Bounding an observable with 2-RDM conditions: 7 electrons in 7 orbitals of CH₂=CHCH₂···H···F with H1 1.79 Å from C2 and 0.97 Å from F

The reacting complex CH₂=CHCH₂···H···F, with H1 1.79 Å from C2 and 0.97 Å from F, in a straight line. Bond lengths in Å: C2–C3 1.49; C3–C4 1.32. We keep 7 electrons in 7 localized ROHF/6-31G* orbitals of the doublet, and freeze the other 26. Filled in the mean field: 1 = σ(H1–F), 2 = σ(C2–C3), 3 = π(C3–C4). Half filled: 4 = sp(C2). Empty: 5 = π*(C3–C4), 6 = σ*(H1–F), 7 = σ*(C2–C3).

H = Σ h_pq E_pq + ½ Σ (pq|rs)(E_pq E_rs − δ_qr E_ps), where E_pq = a_p†a_q + b_p†b_q, and a and b annihilate up and down electrons. Our bounds are for this finite model, defined by these rounded integrals, with h_pq = h_qp, (pq|rs) = (qp|rs) = (rs|pq) and all others zero. Repulsion integrals under 15 were replaced by their mean field. All energies are in millihartree.
h11 = −2966, h22 = −3071, h33 = −2154, h44 = −2344, h55 = −1856, h66 = −1848, h77 = −2073, h12 = −14, h13 = −24, h14 = 7, h16 = 28, h23 = −3, h24 = −20, h27 = 15, h34 = −161, h35 = −276, h36 = 56, h45 = 87, h46 = 35, h47 = −65, h56 = 16, h57 = 1, h67 = 13
(11|11) = 914, (11|22) = 207, (11|33) = 155, (11|44) = 293, (11|55) = 153, (11|66) = 704, (11|77) = 203, (22|22) = 715, (22|33) = 380, (22|44) = 437, (22|55) = 399, (22|66) = 261, (22|77) = 645, (33|33) = 440, (33|44) = 267, (33|55) = 455, (33|66) = 177, (33|77) = 382, (44|44) = 517, (44|55) = 269, (44|66) = 355, (44|77) = 437, (55|55) = 497, (55|66) = 176, (55|77) = 407, (66|66) = 653, (66|77) = 258, (77|77) = 637
(14|14) = 23, (16|16) = 175, (23|23) = 22, (24|24) = 31, (25|25) = 19, (27|27) = 148, (34|34) = 32, (35|35) = 125, (45|45) = 23, (46|46) = 51, (47|47) = 26, (57|57) = 22
(11|14) = −86, (11|16) = −116, (11|24) = 21, (11|27) = 20, (11|34) = 31, (11|35) = 16, (11|45) = −24, (11|46) = 108, (22|14) = 25, (22|16) = 23, (22|24) = −16, (22|34) = 44, (22|35) = 104, (22|36) = −20, (22|45) = −32, (22|46) = −72, (22|47) = 24, (33|24) = −18, (33|27) = −66, (33|34) = −38, (33|35) = 17, (33|45) = 23, (33|46) = −28, (33|47) = 18, (44|14) = 29, (44|16) = 32, (44|24) = 30, (44|27) = 86, (44|34) = 66, (44|35) = 24, (44|36) = −16, (44|45) = −54, (44|46) = −67, (44|56) = 15, (55|24) = −19, (55|27) = −83, (55|34) = −42, (55|35) = 18, (55|45) = 28, (55|46) = −29, (55|47) = 21, (66|14) = −33, (66|24) = 27, (66|27) = 38, (66|34) = 43, (66|35) = 20, (66|45) = −34, (66|46) = 71, (77|14) = 25, (77|16) = 22, (77|24) = −18, (77|34) = 37, (77|35) = 103, (77|36) = −19, (77|45) = −35, (77|46) = −75
(14|16) = 50, (14|46) = −18, (16|46) = −17, (23|24) = 15, (23|25) = 17, (23|57) = −19, (24|27) = 21, (24|47) = 17, (25|57) = −19, (27|34) = 32, (27|35) = −43, (27|45) = −20, (27|46) = −26, (27|47) = −19, (34|35) = 23, (34|45) = −23, (35|45) = −30

We want two-sided bounds on A = n7, the number of electrons in σ*(C2–C3), in the lowest doublet. Which conditions matter for it? The variational 2-RDM (two-electron reduced density matrix) lower bound, or bootstrap, is a semidefinite program. Its unknowns are the one- and two-body moments (expectation values), and it minimizes ⟨H⟩ under conditions that the true state meets. The moments that it finds, the minimizer, need not be those of any state. They can be taken real, and averaged over spin rotations. For an open shell, averaging over rotations makes the program smaller but the bound weaker. We start with the sum rules ⟨N⟩ = 7, ⟨E_pq N⟩ = 7⟨E_pq⟩ and ⟨S²⟩ = ¾, and with ⟨O†O⟩ ≥ 0 for every O that removes two electrons (the P condition), adds two (Q) or moves one (G). To bound A, we minimize ⟨A⟩ or ⟨−A⟩ instead, with the ceiling ⟨H⟩ ≤ −11884.24, which is just above the energy of CISD (up to two electrons moved from 2221000). We build several such CI states with the help of the exact eigenvector, and pick one with a small error. At each step we try further conditions, going on to larger ones, up to a limit, if none gains much. We shortlist them by their results, and from that list keep the cheapest that narrows the range at least half as much as the best. Tables also give the gain in the energy bound.

For orbital 1, say, α1 = a1†a1, β1 = b1†b1, α1′ = 1 − α1, n1 = E11, m1 = 2 − n1, q1 = n1 − 1, S1 is its spin, and z1, s1 and d1 project on zero, single and double occupation. A configuration lists the number of electrons in each orbital. We compare with a trial state, here the lowest doublet eigenvector, at −11886.397. Its main configurations, with their weights rounded down, are 2221000 93.3%, 2201200 2.6%, 2211100 1.3%, 0221020 0.54%, 2021002 0.49%, 2202100 0.26%. Numbers are computed in floating point unless they are called proved. Proved bounds are rounded outwards. Unproved energies and gains can be off by 1 in their last digit, as we round them so that they add up. Working uses the printed numbers, an expectation value given without working uses the unrounded moments, and a 0 may be a small number rounded.

The trial state has ⟨A⟩ = 0.0159. Adding λA to H, made Hermitian, would change its energy by λ⟨A⟩ − ½χλ² to second order, with χ = 0.0288 per hartree. So actual states with a small extra energy g can shift ⟨A⟩ by about √(2χg). P, Q and G bound the energy by −11894.328, which is g = 10.088 below the ceiling, and that suggests a range of ±0.0241. Diagonalizing H + λA for all λ shows that actual doublet states within that g shift it by −0.0149 and +0.0338 at most.

Step 1. The range is 0.0029 to 0.0607, a width of 0.0578. We always look at the end that is further from the trial state's value. Here that is the upper end, the minimizer of ⟨−A⟩. We show a few of the moments, rounded, in units of 10⁻⁴. We mostly pick ones that differ a lot from the trial state's, or that A or a test below depends on.
moment | meaning | trial state | minimizer
m2 | holes in σ(C2–C3) | 162 | 562
n7 | electrons in σ*(C2–C3) | 159 | 607
z2 | σ(C2–C3) empty | 56 | 223
m2n7 | holes in σ(C2–C3) times electrons in σ*(C2–C3) | 267 | 1010
m3n5 | holes in π(C3–C4) times electrons in π*(C3–C4) | 1334 | 1635
E72² | a pair from σ(C2–C3) to σ*(C2–C3) | −1440 | −2612
E42E74 | electrons from σ(C2–C3) to sp(C2) and from sp(C2) to σ*(C2–C3) | −326 | −1253
Against the trial state, the minimizer changes the terms of H that move no electrons by +51.78. Among the others, it saves most on moving a pair from σ(C2–C3) to σ*(C2–C3) (−17.35), then two electrons from σ(C2–C3) and π(C3–C4) to π*(C3–C4) and σ*(C2–C3) (−5.76), then an electron from σ(C2–C3) to σ*(C2–C3) (−5.72).

To find the numbered tests, we scan thousands of simple inequalities at the minimizer, and pick a few that it breaks, favouring short ones with a large estimated gain.

Erdahl's T2 condition is ⟨O†O + OO†⟩ ≥ 0 for any sum O of products of a creator followed by two annihilators. The three-body terms cancel.
(1) This tests the amplitude for moving an electron from σ(C2–C3) to σ*(C2–C3) with the T2 operators u = b2†a2a7 and v = b4†a2a4, writing (u,v) for ⟨u†v + vu†⟩.
(u,u) = ⟨α2β2′α7 + α2′β2α7′⟩ = ⟨½ m2 − z2 + ⅔ S2·S7⟩ = ½(562) − 223 + ⅔(−83) ≈ 2.7
(v,v) = ⟨α2α4β4′ + α2′α4′β4⟩ = ⟨½ s4 + ⅔ S2·S4⟩ = ½(9759) + ⅔(6) = 4883.5
(u,v) = ⟨−a7†b4†b2a4⟩ = ⟨−⅙ E72 − ⅙ E72q4 − ⅓ E42E74⟩ = −⅙(−117) − ⅙(−110) − ⅓(−1253) = 455.5
For O = 13u − v, (O,O) = 169(2.7) + 4883.5 − 26(455.5) ≈ −6503, which is impossible. The trial state gives 2871.

(2) X = n7 − m2, the electrons in σ(C2–C3) and σ*(C2–C3) less 2, takes integer values, so X² ≥ X.
⟨X⟩ = ⟨n7 − m2⟩ = 607 − 562 = 45
⟨X²⟩ = ⟨m2 + n7 + 2 z2 + 2 d7 − 2 m2n7⟩ = 562 + 607 + 2(223) + 2(209) − 2(1010) = 13
⟨½X(X − 1)⟩ = ½(13) − ½(45) = −16, which is impossible. The trial state gives 5.2.

(3) An odd number of electrons in π(C3–C4), sp(C2) and π*(C3–C4) leaves a net spin. With Y = m3 − q4 − n5 and T = S3 + S4 + S5 + 2 S6, Y + 2Tz is odd, so its square is at least 1, and averaging over rotations gives 3Y² + 4T² ≥ 3.
⟨Y²⟩ = ⟨1 + m3 + n5 + 2 z3 − s4 + 2 d5 − 2 m3q4 − 2 m3n5 + 2 q4n5⟩ = 10000 + 1036 + 900 + 2(375) − 9759 + 2(383) − 2(152) − 2(1635) + 2(−44) = 31
⟨T²⟩ = ⟨¾ s3 + ¾ s4 + ¾ s5 + 3 s6 + 2 S3·S4 + 2 S3·S5 + 4 S3·S6 + 2 S4·S5 + 4 S4·S6 + 4 S5·S6⟩ = ¾(286) + ¾(9759) + ¾(134) + 3(5) + 2(−104) + 2(6) + 4(8) + 2(−117) + 4(−29) + 4(0) ≈ 7135
⟨3Y² + 4T² − 3⟩ = 3(31) + 4(7135) − 30000 = −1367, which is impossible. The trial state gives 163.

T1 is like T2, but for products of three annihilators. T2′ extends T2 by letting each of its two squares add its own single annihilators, on any of the same orbitals, to O. Braces limit O to some orbitals. Three sets in braces give the orbitals for each of O's three factors. We can ask that a few orbitals have a positive reduced density matrix, with only the electron numbers and spins that the other orbitals can complete. Its higher moments are new unknowns, shared with any other condition on those orbitals. The Brillouin conditions are ⟨[H, E_pq]⟩ = 0, which holds in any eigenstate.
A condition's cost is its number of Lagrange multipliers: one for an equation or inequality, and r(r + 1)/2 for each spin block with r rows, which makes 3724 for P, Q and G.
To search for good orbitals for a type of condition, we estimate the gains of many choices for the end that we look at, solve with up to three of the most promising, and list the best for that end. Other candidates may just take the orbitals of a numbered test. In all we solve with 15 conditions, and list 9.
condition | cost | energy gain | least ⟨A⟩ | greatest ⟨A⟩ | width
(3) alone | 1 | 0.090 | 0.0029 | 0.0600 | 0.0571
(1) with any coefficients | 3 | 0.368 | 0.0029 | 0.0594 | 0.0565
(2) for every choice of orbitals | 21 | 0.000 | 0.0029 | 0.0605 | 0.0576
Brillouin conditions | 21 | 0.000 | 0.0029 | 0.0606 | 0.0577
T2′ on {4,6} | 81 | 0.055 | 0.0029 | 0.0605 | 0.0576
density matrix of {3,4,5} | 105 | 2.132 | 0.0036 | 0.0535 | 0.0499
T1 on {3,4}{3,5}{4,5,6} | 130 | 2.304 | 0.0037 | 0.0536 | 0.0499
(1) for every choice of orbitals | 210 | 0.365 | 0.0029 | 0.0590 | 0.0561
T2′ on {3,4,5}†{3,4}{3,5} | 423 | 1.719 | 0.0035 | 0.0553 | 0.0518
The Brillouin conditions close 0% of the energy gap, and under 1% of the range. We keep the density matrix of {3,4,5}.

Step 2. We look at the upper end, the minimizer of ⟨−A⟩.
moment | meaning | trial state | minimizer
m2 | holes in σ(C2–C3) | 162 | 516
n7 | electrons in σ*(C2–C3) | 159 | 535
m2n7 | holes in σ(C2–C3) times electrons in σ*(C2–C3) | 267 | 936
S4·S6 | spin correlation of sp(C2) and σ*(H1–F) | −5 | −31
E72² | a pair from σ(C2–C3) to σ*(C2–C3) | −1440 | −2541

(4) This tests the amplitude for moving an electron from σ(C2–C3) to σ*(C2–C3) with the T2 operators u = a4†a2a7, v = b4†a2b2 and w = b4†a7b7.
(u,u) = ⟨α2α4′α7 + α2′α4α7′⟩ = ⟨¼ m2 + ¼ n7 + ¼ m2q4 − ¼ m2n7 − ¼ q4n7 − ⅓ S2·S4 + ⅓ S2·S7 − ⅓ S4·S7⟩ = 11
(v,v) = ⟨α2β2β4′ + α2′β2′β4⟩ = ⟨½ − ½ m2 − ½ q4 + z2 + ½ m2q4⟩ = 4921
(w,w) = ⟨β4′α7β7 + β4α7′β7′⟩ = ⟨½ + ½ q4 − ½ n7 + d7 − ½ q4n7⟩ = 4971
(u,v) = ⟨a7†b4†b2a4⟩ = ⟨⅙ E72 + ⅙ E72q4 + ⅓ E42E74⟩ = −447
(u,w) = ⟨−a4†b7†b4a2⟩ = ⟨−⅙ E72 − ⅙ E72q4 − ⅓ E42E74⟩ = 447
(v,w) = ⟨a7†b7†b2a2⟩ = ⟨½ E72²⟩ = −1271
For O = 16u + v − w, (O,O) = 256(11) + 4921 + 4971 + 32(−447) − 32(447) − 2(−1271) = −13358, which is impossible. The trial state gives 5677.

(5) W = S4·S6 − S1·S6 vanishes unless σ*(H1–F) has an unpaired electron. If only orbital 4 has one too, W ≥ −¾, and if only 1 has, W ≥ −¼. If both have, W is 0 in the quartet and ±½√3 in the doublets. So, rounding down, W ≥ −⅞ s6.
⟨⅞ s6 + S4·S6 − S1·S6⟩ = ⅞(5) + (−31) − 0 ≈ −26.6, which is impossible. The trial state gives 11.2.

Doublet or quartet limits O to that spin.
We solve with 16 conditions, and list 9.
condition | cost | energy gain | least ⟨A⟩ | greatest ⟨A⟩ | width
T2 on {4}†{2,7}{2,7} | 11 | 0.472 | 0.0036 | 0.0517 | 0.0481
Brillouin conditions | 21 | 0.003 | 0.0036 | 0.0533 | 0.0497
density matrix of {1,4,6} | 105 | 0.536 | 0.0039 | 0.0518 | 0.0479
(4) for every choice of orbitals | 105 | 0.263 | 0.0036 | 0.0521 | 0.0485
(5) for every choice of orbitals | 210 | 0.061 | 0.0036 | 0.0532 | 0.0496
T1 on {2,3,4,7} | 220 | 0.961 | 0.0036 | 0.0490 | 0.0454
quartet T2 on {2,4,5,7} | 300 | 1.020 | 0.0038 | 0.0496 | 0.0458
doublet T1 on {2,3,4}{2,5,7}{2,3,4,7} | 561 | 1.898 | 0.0039 | 0.0446 | 0.0407
T2 on {2,4,7}†{2,4}{2,3,7} | 681 | 1.510 | 0.0039 | 0.0474 | 0.0435
We keep doublet T1 on {2,3,4}{2,5,7}{2,3,4,7}.

Step 3. We look at the upper end, the minimizer of ⟨−A⟩.
moment | meaning | trial state | minimizer
m2 | holes in σ(C2–C3) | 162 | 406
n7 | electrons in σ*(C2–C3) | 159 | 446
m2n7 | holes in σ(C2–C3) times electrons in σ*(C2–C3) | 267 | 718
S1·S3 | spin correlation of σ(H1–F) and π(C3–C4) | 0 | 13
E72² | a pair from σ(C2–C3) to σ*(C2–C3) | −1440 | −2252

(6) An odd number of electrons in σ(C2–C3), sp(C2) and σ*(C2–C3) leaves a net spin. With Y = m2 + q4 − n7 and T = S2 + S4 + S7, Y + 2Tz is odd, so 3Y² + 4T² ≥ 3.
⟨Y²⟩ = ⟨1 + m2 + n7 + 2 z2 − s4 + 2 d7 + 2 m2q4 − 2 m2n7 − 2 q4n7⟩ = 10000 + 406 + 446 + 2(143) − 9826 + 2(169) + 2(18) − 2(718) − 2(31) = 188
⟨T²⟩ = ⟨¾ s2 + ¾ s4 + ¾ s7 + 2 S2·S4 + 2 S2·S7 + 2 S4·S7⟩ = ¾(120) + ¾(9826) + ¾(108) + 2(−31) + 2(−65) + 2(−34) = 7280.5
⟨3Y² + 4T² − 3⟩ = 3(188) + 4(7280.5) − 30000 = −314, which is impossible. The trial state gives 65.

(7) While σ(H1–F) holds one electron, the other orbitals have spin 0 or 1, to make ½ in all. Then S1·S = ½(S² + S1² − (S − S1)²) is ¾ or −¼. So S1·S ≤ ¾ s1.
⟨S1·S⟩ = ⟨¾ s1 + S1·S2 + S1·S3 + S1·S4 + S1·S5 + S1·S6 + S1·S7⟩ = ¾(10) + 2 + 13 + 4 + 13 + 1 + 2 = 42.5
⟨¾ s1 − S1·S⟩ = ¾(10) − 42.5 = −35, which is impossible. The trial state gives 0.2.

We solve with 26 conditions, and list 10. From a long list like this one we also drop some at random, but never the best of all for that end.
condition | cost | energy gain | least ⟨A⟩ | greatest ⟨A⟩ | width
(6) alone | 1 | 0.146 | 0.0039 | 0.0442 | 0.0403
(7) alone | 1 | 0.122 | 0.0039 | 0.0443 | 0.0404
(7) for every choice of orbitals | 7 | 0.279 | 0.0040 | 0.0441 | 0.0401
Brillouin conditions | 21 | 0.005 | 0.0039 | 0.0445 | 0.0406
(6) for every choice of orbitals | 105 | 0.147 | 0.0039 | 0.0442 | 0.0403
density matrices of {2,3,4,7} and {2,4,5,7} | 1886 | 1.085 | 0.0046 | 0.0410 | 0.0364
T2′ on {2,4,5,7}†{4,7}{2,3,4,7} | 1921 | 0.682 | 0.0042 | 0.0427 | 0.0385
T1 on {1,2,4,5,6,7} | 2695 | 1.252 | 0.0046 | 0.0406 | 0.0360
all of T1 | 6958 | 2.150 | 0.0052 | 0.0373 | 0.0321
T2′ on {2,4,5,6,7}†{2,3,4,5}{3,4,5,6,7} | 16513 | 1.711 | 0.0049 | 0.0386 | 0.0337
We keep the density matrices of {2,3,4,7} and {2,4,5,7}.

Step 4. We look at the upper end, the minimizer of ⟨−A⟩.
moment | meaning | trial state | minimizer
d6 | σ*(H1–F) doubly occupied | 59 | 73
m2 | holes in σ(C2–C3) | 162 | 409
n7 | electrons in σ*(C2–C3) | 159 | 410
S1·S5 | spin correlation of σ(H1–F) and π*(C3–C4) | 0 | 11
E72² | a pair from σ(C2–C3) to σ*(C2–C3) | −1440 | −2215

(8) The spin of σ*(H1–F) can't pair fully with π(C3–C4) and sp(C2) at once. They have spin j ≤ 1, and its product with a spin ½ is at least −(j + 1)/2. So S6·(S3 + S4) ≥ −s6.
⟨s6 + S3·S6 + S4·S6⟩ = 6 + 0 + (−26) = −20, which is impossible. The trial state gives 13.4.

(9) The spin of π*(C3–C4) can couple to σ(H1–F) only while that holds one electron, and S1·S5 is −¾ in a singlet and ¼ in a triplet. So S1·S5 ≤ ¼ s1.
⟨¼ s1 − S1·S5⟩ = ¼(9) − 11 = −8.75, which is impossible. The trial state gives 2.

We solve with 29 conditions, and list 10.
condition | cost | energy gain | least ⟨A⟩ | greatest ⟨A⟩ | width
density matrix of {1,5} | 15 | 0.016 | 0.0046 | 0.0409 | 0.0363
Brillouin conditions | 21 | 0.005 | 0.0046 | 0.0409 | 0.0363
(9) for every choice of orbitals | 42 | 0.037 | 0.0046 | 0.0407 | 0.0361
density matrix of {3,4,6} | 105 | 0.183 | 0.0047 | 0.0404 | 0.0357
T2′ on {1,4,6} | 606 | 0.416 | 0.0049 | 0.0397 | 0.0348
T1 on {1,4,6}{1,4,6}{1,2,3,4,5} | 685 | 0.866 | 0.0052 | 0.0380 | 0.0328
T1 on {1,2,3,4,6} | 875 | 0.681 | 0.0051 | 0.0386 | 0.0335
T1 on {1,2,3,4,5,6} | 2695 | 1.072 | 0.0055 | 0.0373 | 0.0318
T2′ on {1,4,6}†{3,4,5,6}{1,3,4,5,6} | 3868 | 0.893 | 0.0053 | 0.0381 | 0.0328
all of T1 | 6958 | 1.326 | 0.0056 | 0.0360 | 0.0304
We keep T1 on {1,4,6}{1,4,6}{1,2,3,4,5}.

In one more step we solve with 20 conditions, but the one that we would keep narrows the range by only 5%. We stop without it.

For comparison, we add whole conditions to P, Q and G in place of ours.
condition | cost | energy gap | width | width with the Brillouin conditions too
all of T1 | 6958 | 1.824 | 0.0325 | 0.0325
all of T2′ | 74781 | 0.265 | 0.0241 | 0.0241

For the member of the multiplet with Sz = S, which S₊ annihilates, instead of the average over rotations, P, Q and G alone would cost 10675 and leave an energy gap of 2.964.

For the conditions that we kept, the Lagrange multipliers write A and −A as constants plus terms with nonnegative expectation values (sum-of-squares certificates, too long to print). Rounding them and the trial state, checking in exact arithmetic and rounding the result outwards proves 0.0052 ≤ ⟨A⟩ ≤ 0.0380.